The lowest S level of four bosons on a centre of charge 7, from its neighbours in Z

Four identical spinless bosons of unit mass and charge −1 move around a fixed charge Z = 7. In the continuum and in atomic units, H = Σᵢ(pᵢ²/2 − 7/rᵢ) + Σᵢ<ⱼ 1/rᵢⱼ. The sector S has L = 0 and even parity, with multiplets at E₁ ≤ E₂ ≤ …. Separate calculations give lower bounds on E₁ for two other values of the attracting charge Z, and for each a trial state with kinetic energy at most T, ⟨Σ1/rᵢ⟩ at least A and repulsion at most B:
Z | E₁ ≥ | T | A | B
6 | −51.7727 | 51.7727 | 20.2501 | 17.9556
10 | −164.7739 | 164.7739 | 36.2502 | 32.9554
What do these prove about E₁ at Z = 7, with no new integrals?

Bounds are rounded outwards (lower ones down, upper ones up), with square roots rounded up and E₁/Z² down. Gaps come from the printed bounds.

E₁ is a minimum over states, so each row gives an upper bound T − 7A + B. Shrinking all lengths by s makes that s²T − s(7A − B), whose least value is −(7A − B)²/(4T).
From Z = 6: 7A − B = 123.7951, so E₁ ≤ −72.0224 as it stands, and E₁ ≤ −74.0024 at s ≈ 1.1956.
From Z = 10: 7A − B = 220.7960, so E₁ ≤ −56.0221 as it stands, and E₁ ≤ −73.9663 at s ≈ 0.6700.

Without repulsion the sector begins with 1s⁴ at −98, so E₁ ≥ −(2)Z² ≥ −98. Gaps below are measured from −74.0024, relative to the 23.9976 between these two.

1. In lengths 1/Z, H/Z² has a unit attracting charge and a positive repulsion of strength 1/Z. So E₁/Z² can only rise as Z falls, and E₁ ≥ (7/10)² × (−164.7739) ≥ −80.7393, a gap of 28%.
2. A minimum of linear functions of Z is concave, and lies above its chords. As 7 = (3/4)·6 + (1/4)·10, E₁ ≥ (3/4)(−51.7727) + (1/4)(−164.7739) ≥ −80.0230, a gap of 25%. Even −(2)Z² alone would lose (2) × 1 × 3 = 6.00 to this chord, against the 6.02 lost here.
3. Likewise E₁/Z² is concave in 1/Z. As 1/7 = (9/14)/6 + (5/14)/10, E₁ ≥ 49[(9/14)(−1.4381306) + (5/14)(−1.6477390)] ≥ −74.1366, a gap of 0.56%.
4. By the dilation above, √(−E₁) is a maximum of the linear functions (ZA − B)/(2√T), so it's convex in Z. Then √(−E₁) ≤ (3/4) × 7.195325 + (1/4) × 12.836429, and E₁ ≥ −74.0564, a gap of 0.23%.
5. Its slope never exceeds the limit √(2), so Z = 6 alone gives √(−E₁) ≤ 7.195325 + 1 × 1.414214, and E₁ ≥ −74.1242, a gap of 0.51%.

Thus −74.0564 ≤ E₁ ≤ −74.0024, by step 4. Uncertified, an interpolation of separate variational energies at Z = 4, 6, 10 and 18 gives E₁ ≈ −74.0229, and step 4 with those energies as inputs gives −74.0563. So of the gap of 0.0540, about 0.0205 is in the borrowed trial state, 0.0334 in the chord and 0.0001 in the given lower bounds.